# Selected configuration interaction with a rigorous bound on everything left out: 4 electrons in 4 orbitals of dihydroxycarbene with its C–O3–H5 angle at 85°

Dihydroxycarbene (CH₂O₂, SMILES O[C]O, with its heavy atoms numbered from the left), with its C–O3–H5 angle set to 85°. Bond lengths in Å: O3–H5 0.99. We keep 4 electrons in 4 localized RHF/def2-SVP orbitals, and freeze the other 20. Filled in the mean field: 1 = σ(O3–H5), 2 = p(O3). Empty: 3 = p(C), 4 = σ*(O3–H5). The exchange integrals (pq|pq) listed below are rounded up, to keep the repulsion positive.

H = Σ h_pq E_pq + ½ Σ (pq|rs) (E_pq E_rs − δ_qr E_ps), where E_pq = a†_p↑ a_q↑ + a†_p↓ a_q↓. It is defined by these rounded integrals, in units of 5 millihartree, with h_pq = h_qp and (pq|rs) = (qp|rs) = (rs|pq). Any others are zero.
h11 = −587, h22 = −500, h33 = −255, h44 = −357, h14 = −71, h23 = 62
(11|11) = 162, (11|22) = 122, (11|33) = 73, (11|44) = 139, (22|22) = 141, (22|33) = 84, (22|44) = 107, (33|33) = 114, (33|44) = 68, (44|44) = 134
(12|12) = 9, (13|13) = 2, (14|14) = 37, (23|23) = 15, (24|24) = 5, (34|34) = 2
(11|14) = 16, (11|23) = −21, (22|14) = 30, (22|23) = −24, (33|14) = 8, (33|23) = 10, (44|14) = 2, (44|23) = −16
(12|13) = −3, (12|24) = 5, (12|34) = −2, (13|24) = −2, (13|34) = 1, (14|23) = −11, (24|34) = −2

Proved bounds are rounded outwards, and the gaps between them come from the printed numbers. Means, estimates and other approximate numbers below are rounded one at a time, so a list of them can miss its exact total in the last digit, and one that shows as zero may just be small.

Let E be the lowest energy of 4 electrons with total spin 0. Diagonalizing H among a few configurations gives an upper bound, and second-order perturbation theory estimates what the others add. The aim is to turn that estimate into a lower bound, without using any matrix element between two of the others. Write n1 = E_11, T12 = E_12 + E_21 and so on.

## A cheap bound that depends only on the occupations

Let δn = n − (2, 2, 0, 0), and let X_pq be δn_p for p = q and T_pq for p < q. Let W = ½ Σ (pq|rs) X_pq X_rs, summed over p ≤ q and r ≤ s. Then H − W is a one-electron operator, which is h plus the mean field's Hartree potential, less its Hartree energy and the self-interaction ½ Σ (pr|rq) E_pq:
H − W = −1460 − 124 δn1 − 59 δn2 − 7.5 δn3 + 46 δn4 + 9 T14 − 18.5 T23
Completing the square on each T in W leaves a screened repulsion between the δn alone. Rounded, with its diagonal lowered until an exact Cholesky factorization shows that W − W′ is a sum of squares, it is
W′ = 66 δn1² + 48 δn2² + 49 δn3² + 56.5 δn4² + 88 δn1 δn2 + 87 δn1 δn3 + 117 δn1 δn4 + 93 δn2 δn3 + 86 δn2 δn4 + 84 δn3 δn4
Squaring a_p ± a_q and its adjoint shows that ±T_pq is at most n_p + n_q, at most 4 − n_p − n_q, and so at most 2. Bound each T in H − W by the first of these if the mean field puts fewer than two electrons in p and q, by the second if it puts more, and otherwise by 2. Then H ≥ M, where
M = −1515 − 124 δn1 − 59 δn2 − 7.5 δn3 + 46 δn4 + W′

From here on, write the occupations in a row, and measure energies from that of the mean-field determinant 2200, which is −1401. M is −114 there, so it is a poor bound by itself. But it is positive for most occupations, and only two of the 19 ways to occupy the orbitals with this spin have M ≤ 0:
2200: −114, 2110: −58.5

## Completing the square on the coupling

Let P project on some chosen occupations, with all their spin couplings, and Q on the rest. Take an energy L below the M of all the rest, and let D = Q (M − L) Q and C = Q H P. Then
H − L = (D + C)† D⁻¹ (D + C) + Q (H − M) Q + [P (H − L) P − C† D⁻¹ C].
The first two terms are nonnegative, so E ≥ L whenever the small matrix in brackets is. That matrix is second-order perturbation theory, with M in its denominators in place of the true energies. In each round below, the matrix in brackets was checked to be positive in exact arithmetic, and the upper bound, which is the lowest eigenvalue of PHP rounded up, was checked too. We stop if the two bounds differ by less than 1 millihartree plus 12% of the upper bound's size. Start with P as the occupations just listed.

## Round 1

P has two states. The upper bound is −0.01, and the highest L that works is −27.65. The lowest eigenvector x of the matrix in brackets has its main weights of about 0.82 on 2200 and 0.18 on 2110.
For the main occupations outside P, the table shows the length v of the part of Hx that has them, the mean energy H̄ of that part, and how much it lowers the energy of x in perturbation theory and in the bound. The table has up to ten of them, those for which its last column is largest.

| occupations | v | H̄ | M | v²/(H̄ − L) | v²/(M − L) |
| --- | --- | --- | --- | --- | --- |
| 2020 | 33.59 | 281.0 | 5 | 3.66 | 34.56 |
| 2002 | 3.30 | 291.0 | 170 | 0.03 | 0.06 |
| 1201 | 8.59 | 218.0 | 61.5 | 0.30 | 0.83 |
| 1111 | 30.66 | 336.7 | 116 | 2.58 | 6.54 |
| 1021 | 8.59 | 515.0 | 178.5 | 0.14 | 0.36 |
| 0220 | 3.63 | 452.0 | 231 | 0.03 | 0.05 |
| 0202 | 33.41 | 380.0 | 248 | 2.74 | 4.05 |
| 0112 | 15.89 | 508.0 | 301.5 | 0.47 | 0.77 |

Summed over everything outside P, with unrounded values, the energy of x is lowered by about 9.94 in perturbation theory and by 47.21 in the bound.
In the table, the difference is largest for 2020, so move that into P.

## Round 2

P has three states. The upper bound is −0.94, and the highest L that works is −9.85. The lowest eigenvector x of the matrix in brackets has its main weights of about 0.99 on 2200.

| occupations | v | H̄ | M | v²/(H̄ − L) | v²/(M − L) |
| --- | --- | --- | --- | --- | --- |
| 2002 | 4.65 | 291.0 | 170 | 0.07 | 0.12 |
| 1201 | 1.54 | 218.0 | 61.5 | 0.01 | 0.03 |
| 1111 | 21.38 | 336.2 | 116 | 1.32 | 3.63 |
| 1021 | 1.54 | 515.0 | 178.5 | 0.00 | 0.01 |
| 0220 | 1.83 | 452.0 | 231 | 0.01 | 0.01 |
| 0202 | 36.83 | 380.0 | 248 | 3.48 | 5.26 |
| 0112 | 2.85 | 508.0 | 301.5 | 0.02 | 0.03 |
| 0022 | 2.02 | 693.0 | 363 | 0.01 | 0.01 |

Summed over everything outside P, with unrounded values, the energy of x is lowered by about 4.92 in perturbation theory and by 9.11 in the bound.
In the table, the difference is largest for 1111 and 0202, so move those into P.

## Round 3

P has six states. The upper bound is −5.49, and the highest L that works is −5.86. The lowest eigenvector x of the matrix in brackets has its main weights of about 0.98 on 2200.

Summed over everything outside P, with unrounded values, the energy of x is lowered by about 0.18 in perturbation theory and by 0.40 in the bound.
The two bounds are now close, so stop here.

## Result

So −1406.86 ≤ E ≤ −1406.49 is proved for this Hamiltonian. The window is 0.37 wide (about 1.9 millihartree), against the 5.49 by which the upper bound lies below the mean-field determinant. Diagonalizing in floating point gives E ≈ −1406.64, which isn't part of the proof.

# The same method for 7 electrons in 5 orbitals of Cu(NH₃)(CN)₃⁻ with its Cu–N2 bond stretched to 2.25 Å

Cu(NH₃)(CN)₃⁻, square planar at the metal, with its Cu–N2 bond stretched from 1.96 to 2.25 Å. Its heavy atoms lie in the yz plane. Bond lengths in Å: Cu–C6 1.83; C6–N7 1.17. We keep 7 electrons in 5 localized ROHF/6-31G orbitals of the doublet, and freeze the other 72. Filled in the mean field: 1 = dxz(Cu), 2 = σ(Cu–C6), 3 = πz(C6–N7). Half filled: 4 = d(Cu). Empty: 5 = πz*(C6–N7). The exchange integrals (pq|pq) listed below are rounded up, to keep the repulsion positive.

H = Σ h_pq E_pq + ½ Σ (pq|rs) (E_pq E_rs − δ_qr E_ps), where E_pq = a†_p↑ a_q↑ + a†_p↓ a_q↓. It is defined by these rounded integrals, in units of 10 millihartree, with h_pq = h_qp and (pq|rs) = (qp|rs) = (rs|pq). Any others are zero.
h11 = −366, h22 = −297, h33 = −213, h44 = −343, h55 = −194, h24 = 29, h35 = −30
(11|11) = 106, (11|22) = 39, (11|33) = 21, (11|44) = 92, (11|55) = 24, (22|22) = 63, (22|33) = 38, (22|44) = 40, (22|55) = 45, (33|33) = 52, (33|44) = 22, (33|55) = 51, (44|44) = 93, (44|55) = 25, (55|55) = 55
(12|12) = 1, (14|14) = 4, (23|23) = 3, (24|24) = 5, (25|25) = 6, (34|34) = 1, (35|35) = 16, (45|45) = 1
(11|24) = −13, (11|35) = 5, (22|24) = 4, (22|35) = 12, (33|24) = 4, (33|35) = −5, (44|24) = −14, (44|35) = 5, (55|24) = 5
(12|14) = −1, (23|25) = 3, (23|34) = 1, (23|45) = 1, (24|35) = 1, (25|34) = 1, (25|45) = 1

Let E be the lowest energy of 7 electrons with total spin 1/2.

## A cheap bound that depends only on the occupations

Let δn = n − (2, 2, 2, 1, 0), and let X_pq be δn_p for p = q and T_pq for p < q. Let W = ½ Σ (pq|rs) X_pq X_rs, summed over p ≤ q and r ≤ s. Then H − W is a one-electron operator, which is h plus the mean field's Hartree potential, less its Hartree energy and the self-interaction ½ Σ (pr|rq) E_pq:
H − W = −1219.5 + 2.5 δn1 − 16 δn2 − 5 δn3 + 6 δn4 + 32 δn5 + 9.5 T24
Completing the square on each T in W leaves a screened repulsion between the δn alone. Rounded, with its diagonal lowered until an exact Cholesky factorization shows that W − W′ is a sum of squares, it is
W′ = 33.5 δn1² + 25 δn2² + 22.5 δn3² + 24 δn4² + 24 δn5² + 44 δn1 δn2 + 34 δn1 δn3 + 52 δn1 δn4 + 37 δn1 δn5 + 39 δn2 δn3 + 46 δn2 δn4 + 42 δn2 δn5 + 36 δn3 δn4 + 47 δn3 δn5 + 39 δn4 δn5
Squaring a_p ± a_q and its adjoint shows that ±T_pq is at most n_p + n_q, at most 4 − n_p − n_q, and so at most 2. Bound each T in H − W by the first of these if the mean field puts fewer than two electrons in p and q, by the second if it puts more, and otherwise by 2. Then H ≥ M, where
M = −1229 + 2.5 δn1 − 6.5 δn2 − 5 δn3 + 15.5 δn4 + 32 δn5 + W′

From here on, write the occupations in a row, and measure energies from that of the mean-field determinant 22210, which is −1192. M is −37 there, so it is a poor bound by itself. But it is positive for most occupations, and only six of the 30 ways to occupy the orbitals with this spin have M ≤ 0:
22210: −37, 22201: −11.5, 22120: −6, 22111: −0.5, 21220: −12, 12220: −18.5

## Completing the square on the coupling

In each round below, the matrix in brackets was checked to be positive in exact arithmetic, and the upper bound, which is the lowest eigenvalue of PHP rounded up, was checked too. Start with P as the occupations just listed.

## Round 1

P has seven states. The upper bound is −0.05, and the highest L that works is −6.76. The lowest eigenvector x of the matrix in brackets has its main weights of about 1.00 on 22210.

| occupations | v | H̄ | M | v²/(H̄ − L) | v²/(M − L) |
| --- | --- | --- | --- | --- | --- |
| 22012 | 16.21 | 81.0 | 35 | 2.99 | 6.29 |
| 21202 | 0.94 | 148.0 | 47 | 0.01 | 0.02 |
| 21121 | 1.58 | 90.4 | 24.5 | 0.03 | 0.08 |
| 21022 | 0.32 | 133.0 | 60 | 0.00 | 0.00 |
| 20212 | 5.86 | 140.0 | 68 | 0.23 | 0.46 |

Summed over everything outside P, with unrounded values, the energy of x is lowered by about 3.26 in perturbation theory and by 6.85 in the bound.
In the table, the difference is largest for 22012, so move that into P.

## Round 2

P has eight states. The upper bound is −3.06, and the highest L that works is −3.58. The lowest eigenvector x of the matrix in brackets has its main weights of about 0.97 on 22210 and 0.03 on 22012.

| occupations | v | H̄ | M | v²/(H̄ − L) | v²/(M − L) |
| --- | --- | --- | --- | --- | --- |
| 21202 | 0.78 | 148.0 | 47 | 0.00 | 0.01 |
| 21121 | 1.68 | 87.7 | 24.5 | 0.03 | 0.10 |
| 21022 | 0.95 | 133.0 | 60 | 0.01 | 0.01 |
| 20212 | 5.33 | 140.0 | 68 | 0.20 | 0.40 |

Summed over everything outside P, with unrounded values, the energy of x is lowered by about 0.24 in perturbation theory and by 0.52 in the bound.
In the table, the difference is largest for 21121 and 20212, so move those into P.

## Round 3

P has eleven states. The upper bound is −3.28, and the highest L that works is −3.36. The lowest eigenvector x of the matrix in brackets has its main weights of about 0.96 on 22210 and 0.03 on 22012.

Summed over everything outside P, with unrounded values, the energy of x is lowered by about 0.02 in perturbation theory and by 0.07 in the bound.
The two bounds are now close, so stop here.

## Result

So −1195.36 ≤ E ≤ −1195.28 is proved for this Hamiltonian. The window is 0.08 wide (about 0.80 millihartree), against the 3.28 by which the upper bound lies below the mean-field determinant. Diagonalizing in floating point gives E ≈ −1195.31, which isn't part of the proof.

# The same method for one C=C bond and one unpaired electron of the radical C=C1[CH]N1 with its H5–C1–C2–N dihedral at 180°

The radical C₃H₄N (SMILES C=C1[CH]N1, with its heavy atoms numbered from the left), turned about its C1–C2 bond so that the dihedral H5–C1–C2–N is 180° (from 175°). Bond lengths in Å: C1–C2 1.32. We keep 5 electrons in 5 localized ROHF/6-31G* orbitals of the doublet, and freeze the other 24. Filled in the mean field: 1 = σ(C1–C2), 2 = π(C1–C2). Half filled: 3 = p(C3). Empty: 4 = π*(C1–C2), 5 = σ*(C1–C2). The exchange integrals (pq|pq) listed below are rounded up, to keep the repulsion positive.

H = Σ h_pq E_pq + ½ Σ (pq|rs) (E_pq E_rs − δ_qr E_ps), where E_pq = a†_p↑ a_q↑ + a†_p↓ a_q↓. It is defined by these rounded integrals, in units of 5 millihartree, with h_pq = h_qp and (pq|rs) = (qp|rs) = (rs|pq). Any others are zero.
h11 = −581, h22 = −417, h33 = −272, h44 = −351, h55 = −308, h12 = −1, h15 = 10, h23 = 9, h24 = 21, h34 = 24, h35 = −1, h45 = 1
(11|11) = 153, (11|22) = 104, (11|33) = 52, (11|44) = 103, (11|55) = 139, (22|22) = 91, (22|33) = 52, (22|44) = 91, (22|55) = 102, (33|33) = 99, (33|44) = 59, (33|55) = 52, (44|44) = 98, (44|55) = 105, (55|55) = 138
(12|12) = 14, (13|13) = 1, (14|14) = 6, (15|15) = 29, (23|23) = 5, (24|24) = 25, (25|25) = 6, (34|34) = 7, (35|35) = 1, (45|45) = 9
(11|15) = −3, (11|23) = −8, (11|24) = −6, (11|34) = −8, (22|23) = −6, (22|24) = −2, (22|34) = −7, (33|13) = −1, (33|15) = −6, (33|23) = 10, (33|24) = −8, (33|34) = 13, (44|15) = −5, (44|23) = −4, (44|24) = −7, (44|34) = −6, (55|23) = −8, (55|24) = −2, (55|34) = −9
(12|13) = −2, (12|14) = −2, (12|35) = −1, (12|45) = 10, (13|25) = −1, (13|45) = −2, (14|25) = 5, (14|35) = −1, (14|45) = −2, (15|23) = −5, (15|24) = 20, (15|34) = −4, (23|24) = −6, (23|34) = 4, (24|34) = −4, (25|35) = −1, (35|45) = −1

Let E be the lowest energy of 5 electrons with total spin 1/2.

## A cheap bound that depends only on the occupations

Let δn = n − (2, 2, 1, 0, 0), and let X_pq be δn_p for p = q and T_pq for p < q. Let W = ½ Σ (pq|rs) X_pq X_rs, summed over p ≤ q and r ≤ s. Then H − W is a one-electron operator, which is h plus the mean field's Hartree potential, less its Hartree energy and the self-interaction ½ Σ (pr|rq) E_pq:
H − W = −1507 − 116.5 δn1 − 45.5 δn2 − 21.5 δn3 + 23.5 δn4 + 134.5 δn5 − T12 − 0.5 T13 + 0.5 T15 − 7.5 T23 + 0.5 T24 + 7 T34 − T35 + T45
Completing the square on each T in W leaves a screened repulsion between the δn alone. Rounded, with its diagonal lowered until an exact Cholesky factorization shows that W − W′ is a sum of squares, it is
W′ = 62.5 δn1² + 38.5 δn2² + 31.5 δn3² + 42.5 δn4² + 57.5 δn5² + 86 δn1 δn2 + 73 δn1 δn3 + 86 δn1 δn4 + 115 δn1 δn5 + 68 δn2 δn3 + 79 δn2 δn4 + 85 δn2 δn5 + 73 δn3 δn4 + 73 δn3 δn5 + 90 δn4 δn5
Squaring a_p ± a_q and its adjoint shows that ±T_pq is at most n_p + n_q, at most 4 − n_p − n_q, and so at most 2. Bound each T in H − W by the first of these if the mean field puts fewer than two electrons in p and q, by the second if it puts more, and otherwise by 2. Then H ≥ M, where
M = −1525 − 115 δn1 − 37 δn2 − 21.5 δn3 + 15.5 δn4 + 132.5 δn5 + W′

From here on, write the occupations in a row, and measure energies from that of the mean-field determinant 22100, which is −1434. M is −91 there, so it is a poor bound by itself. But it is positive for most occupations, and only five of the 51 ways to occupy the orbitals with this spin have M ≤ 0:
22100: −91, 22010: −53, 21200: −73.5, 21110: −36.5, 20210: −16

## Completing the square on the coupling

In each round below, the matrix in brackets was checked to be positive in exact arithmetic, and the upper bound, which is the lowest eigenvalue of PHP rounded up, was checked too. Start with P as the occupations just listed.

## Round 1

P has six states. The upper bound is −0.81, and the highest L that works is −23.90. The lowest eigenvector x of the matrix in brackets has its main weights of about 0.99 on 22100.

| occupations | v | H̄ | M | v²/(H̄ − L) | v²/(M − L) |
| --- | --- | --- | --- | --- | --- |
| 21020 | 4.13 | 155.0 | 2.5 | 0.10 | 0.65 |
| 20120 | 26.98 | 163.0 | 22 | 3.89 | 15.86 |
| 20102 | 5.88 | 379.0 | 292 | 0.09 | 0.11 |
| 12200 | 1.00 | 160.0 | 23.5 | 0.01 | 0.02 |
| 12011 | 4.68 | 366.3 | 203.5 | 0.06 | 0.10 |
| 11201 | 4.61 | 348.8 | 180 | 0.06 | 0.10 |
| 11111 | 35.84 | 393.6 | 221 | 3.08 | 5.25 |
| 02120 | 5.85 | 339.0 | 246 | 0.09 | 0.13 |
| 02102 | 28.80 | 539.0 | 424 | 1.47 | 1.85 |
| 00212 | 2.47 | 678.0 | 511 | 0.01 | 0.01 |

Summed over everything outside P, with unrounded values, the energy of x is lowered by about 8.89 in perturbation theory and by 24.14 in the bound.
In the table, the difference is largest for 20120, so move that into P.

## Round 2

P has seven states. The upper bound is −4.72, and the highest L that works is −13.02. The lowest eigenvector x of the matrix in brackets has its main weights of about 0.97 on 22100 and 0.02 on 20120.

| occupations | v | H̄ | M | v²/(H̄ − L) | v²/(M − L) |
| --- | --- | --- | --- | --- | --- |
| 22001 | 0.98 | 209.0 | 79 | 0.00 | 0.01 |
| 21020 | 5.49 | 155.0 | 2.5 | 0.18 | 1.94 |
| 20102 | 4.56 | 379.0 | 292 | 0.05 | 0.07 |
| 12200 | 1.00 | 160.0 | 23.5 | 0.01 | 0.03 |
| 12011 | 4.86 | 366.9 | 203.5 | 0.06 | 0.11 |
| 11201 | 5.18 | 351.7 | 180 | 0.07 | 0.14 |
| 11111 | 32.06 | 390.8 | 221 | 2.55 | 4.39 |
| 02120 | 3.82 | 339.0 | 246 | 0.04 | 0.06 |
| 02102 | 28.62 | 539.0 | 424 | 1.48 | 1.87 |
| 00122 | 4.27 | 696.0 | 557 | 0.03 | 0.03 |

Summed over everything outside P, with unrounded values, the energy of x is lowered by about 4.49 in perturbation theory and by 8.68 in the bound.
In the table, the difference is largest for 21020, 11111 and 02102, so move those into P.

## Round 3

P has 14 states. The upper bound is −8.67, and the highest L that works is −9.33. The lowest eigenvector x of the matrix in brackets has its main weights of about 0.96 on 22100 and 0.02 on 20120.

Summed over everything outside P, with unrounded values, the energy of x is lowered by about 0.42 in perturbation theory and by 0.65 in the bound.
The two bounds are now close, so stop here.

## Result

So −1443.33 ≤ E ≤ −1442.67 is proved for this Hamiltonian. The window is 0.66 wide (about 3.3 millihartree), against the 8.67 by which the upper bound lies below the mean-field determinant. Diagonalizing in floating point gives E ≈ −1443.10, which isn't part of the proof.

# The same method for 5 electrons in 5 orbitals of the radical C=C1[CH]N1 with its H5–C1–C2–N dihedral at 125°

The radical C₃H₄N (SMILES C=C1[CH]N1, with its heavy atoms numbered from the left), turned about its C1–C2 bond so that the dihedral H5–C1–C2–N is 125° (from 175°). Bond lengths in Å: C1–C2 1.32; C3–N 1.41. We keep 5 electrons in 5 localized ROHF/6-31G* orbitals of the doublet, and freeze the other 24. Filled in the mean field: 1 = σ(C1–C2), 2 = π(C1–C2). Half filled: 3 = π*(C3–N). Empty: 4 = π*(C1–C2), 5 = σ*(C1–C2). The exchange integrals (pq|pq) listed below are rounded up, to keep the repulsion positive.

H = Σ h_pq E_pq + ½ Σ (pq|rs) (E_pq E_rs − δ_qr E_ps), where E_pq = a†_p↑ a_q↑ + a†_p↓ a_q↓. It is defined by these rounded integrals, in millihartree, with h_pq = h_qp and (pq|rs) = (qp|rs) = (rs|pq). Any others are zero.
h11 = −2911, h22 = −2056, h33 = −1389, h44 = −1746, h55 = −1543, h12 = −9, h13 = 1, h14 = 3, h15 = 41, h23 = 52, h24 = 101, h25 = −2, h34 = 149, h35 = −9, h45 = 2
(11|11) = 767, (11|22) = 517, (11|33) = 271, (11|44) = 512, (11|55) = 696, (22|22) = 451, (22|33) = 263, (22|44) = 448, (22|55) = 505, (33|33) = 471, (33|44) = 311, (33|55) = 269, (44|44) = 487, (44|55) = 517, (55|55) = 691
(12|12) = 66, (13|13) = 6, (14|14) = 29, (15|15) = 144, (23|23) = 26, (24|24) = 117, (25|25) = 30, (34|34) = 41, (35|35) = 4, (45|45) = 42
(11|12) = 2, (11|13) = 3, (11|14) = −1, (11|15) = −18, (11|23) = −41, (11|24) = −32, (11|25) = 1, (11|34) = −50, (11|35) = 3, (11|45) = −1, (22|12) = 2, (22|13) = 1, (22|14) = 1, (22|15) = 4, (22|23) = −32, (22|24) = −5, (22|25) = 2, (22|34) = −43, (22|35) = 2, (33|12) = 4, (33|13) = −4, (33|14) = −3, (33|15) = −28, (33|23) = 50, (33|24) = −34, (33|25) = −2, (33|34) = 71, (33|35) = −2, (33|45) = 2, (44|12) = 1, (44|13) = 1, (44|15) = −33, (44|23) = −12, (44|24) = −45, (44|34) = −29, (44|35) = 1, (55|12) = 2, (55|13) = 2, (55|15) = 1, (55|23) = −41, (55|24) = −13, (55|25) = 1, (55|34) = −54, (55|35) = 3, (55|45) = −1
(12|13) = −12, (12|14) = −13, (12|15) = 1, (12|23) = 2, (12|24) = 2, (12|25) = 3, (12|34) = 1, (12|35) = −8, (12|45) = 47, (13|14) = −3, (13|15) = 1, (13|23) = −2, (13|24) = 1, (13|25) = −6, (13|34) = −2, (13|35) = 1, (13|45) = −7, (14|15) = −1, (14|24) = −1, (14|25) = 26, (14|34) = −1, (14|35) = −3, (14|45) = −13, (15|23) = −28, (15|24) = 99, (15|25) = 1, (15|34) = −17, (15|35) = 1, (23|24) = −34, (23|25) = −1, (23|34) = 24, (23|35) = −1, (23|45) = 2, (24|34) = −15, (24|35) = 1, (24|45) = 1, (25|35) = −5, (25|45) = −1, (34|35) = −1, (34|45) = 1, (35|45) = −7

Let E be the lowest energy of 5 electrons with total spin 1/2.

## A cheap bound that depends only on the occupations

Let δn = n − (2, 2, 1, 0, 0), and let X_pq be δn_p for p = q and T_pq for p < q. Let W = ½ Σ (pq|rs) X_pq X_rs, summed over p ≤ q and r ≤ s. Then H − W is a one-electron operator, which is h plus the mean field's Hartree potential, less its Hartree energy and the self-interaction ½ Σ (pr|rq) E_pq:
H − W = −7491.5 − 578 δn1 − 202 δn2 − 124 δn3 + 127 δn4 + 672.5 δn5 + 2 T12 + 4.5 T13 + 0.5 T14 − 2 T15 − 37 T23 + 13 T24 + 35 T34 − 2 T35 + 3.5 T45
Completing the square on each T in W leaves a screened repulsion between the δn alone. Rounded, with its diagonal lowered until an exact Cholesky factorization shows that W − W′ is a sum of squares, it is
W′ = 288.5 δn1² + 186.5 δn2² + 168.5 δn3² + 212.5 δn4² + 274.5 δn5² + 402 δn1 δn2 + 379 δn1 δn3 + 416 δn1 δn4 + 537 δn1 δn5 + 349 δn2 δn3 + 389 δn2 δn4 + 402 δn2 δn5 + 366 δn3 δn4 + 379 δn3 δn5 + 436 δn4 δn5
Squaring a_p ± a_q and its adjoint shows that ±T_pq is at most n_p + n_q, at most 4 − n_p − n_q, and so at most 2. Bound each T in H − W by the first of these if the mean field puts fewer than two electrons in p and q, by the second if it puts more, and otherwise by 2. Then H ≥ M, where
M = −7601 − 571.5 δn1 − 163 δn2 − 119.5 δn3 + 88.5 δn4 + 667 δn5 + W′

From here on, write the occupations in a row, and measure energies from that of the mean-field determinant 22100, which is −7133. M is −468 there, so it is a poor bound by itself. But it is positive for most occupations, and only five of the 51 ways to occupy the orbitals with this spin have M ≤ 0:
22100: −468, 22010: −245, 21200: −418.5, 21110: −206.5, 20210: −156

## Completing the square on the coupling

In each round below, the matrix in brackets was checked to be positive in exact arithmetic, and the upper bound, which is the lowest eigenvalue of PHP rounded up, was checked too. Start with P as the occupations just listed.

## Round 1

P has six states. The upper bound is −5.1, and the highest L that works is −126.6. The lowest eigenvector x of the matrix in brackets has its main weights of about 0.97 on 22100.

| occupations | v | H̄ | M | v²/(H̄ − L) | v²/(M − L) |
| --- | --- | --- | --- | --- | --- |
| 21020 | 18.5 | 754 | 35.5 | 0.4 | 2.1 |
| 20120 | 135.6 | 791 | 75 | 20.0 | 91.2 |
| 20102 | 28.8 | 1860 | 1428 | 0.4 | 0.5 |
| 12101 | 15.6 | 1429 | 796.5 | 0.2 | 0.3 |
| 12011 | 20.9 | 1824 | 1039.5 | 0.2 | 0.4 |
| 11201 | 23.6 | 1663 | 846 | 0.3 | 0.6 |
| 11111 | 177.8 | 1933 | 1078 | 15.3 | 26.2 |
| 10121 | 17.6 | 2225 | 1379.5 | 0.1 | 0.2 |
| 02120 | 27.1 | 1717 | 1192 | 0.4 | 0.6 |
| 02102 | 141.7 | 2682 | 2113 | 7.1 | 9.0 |

Summed over everything outside P, with unrounded values, the energy of x is lowered by about 44.9 in perturbation theory and by 131.5 in the bound.
In the table, the difference is largest for 20120, so move that into P.

## Round 2

P has seven states. The upper bound is −23.7, and the highest L that works is −60.3. The lowest eigenvector x of the matrix in brackets has its main weights of about 0.97 on 22100 and 0.02 on 20120.

| occupations | v | H̄ | M | v²/(H̄ − L) | v²/(M − L) |
| --- | --- | --- | --- | --- | --- |
| 21020 | 19.5 | 754 | 35.5 | 0.5 | 4.0 |
| 20102 | 23.5 | 1860 | 1428 | 0.3 | 0.4 |
| 12101 | 7.7 | 1377 | 796.5 | 0.0 | 0.1 |
| 12011 | 20.4 | 1827 | 1039.5 | 0.2 | 0.4 |
| 11201 | 28.6 | 1695 | 846 | 0.5 | 0.9 |
| 11111 | 160.1 | 1920 | 1078 | 12.9 | 22.5 |
| 02120 | 19.1 | 1717 | 1192 | 0.2 | 0.3 |
| 02102 | 142.0 | 2682 | 2113 | 7.4 | 9.3 |
| 01112 | 10.4 | 3046 | 2414.5 | 0.0 | 0.0 |
| 00122 | 19.4 | 3443 | 2736 | 0.1 | 0.1 |

Summed over everything outside P, with unrounded values, the energy of x is lowered by about 22.2 in perturbation theory and by 38.1 in the bound.
In the table, the difference is largest for 21020, 11111 and 02102, so move those into P.

## Round 3

P has 14 states. The upper bound is −42.9, and the highest L that works is −46.4. The lowest eigenvector x of the matrix in brackets has its main weights of about 0.95 on 22100 and 0.02 on 20120.

Summed over everything outside P, with unrounded values, the energy of x is lowered by about 2.2 in perturbation theory and by 3.5 in the bound.
The two bounds are now close, so stop here.

## Result

So −7179.4 ≤ E ≤ −7175.9 is proved for this Hamiltonian. The window is 3.5 millihartree wide, against the 42.9 by which the upper bound lies below the mean-field determinant. Diagonalizing in floating point gives E ≈ −7178.2, which isn't part of the proof.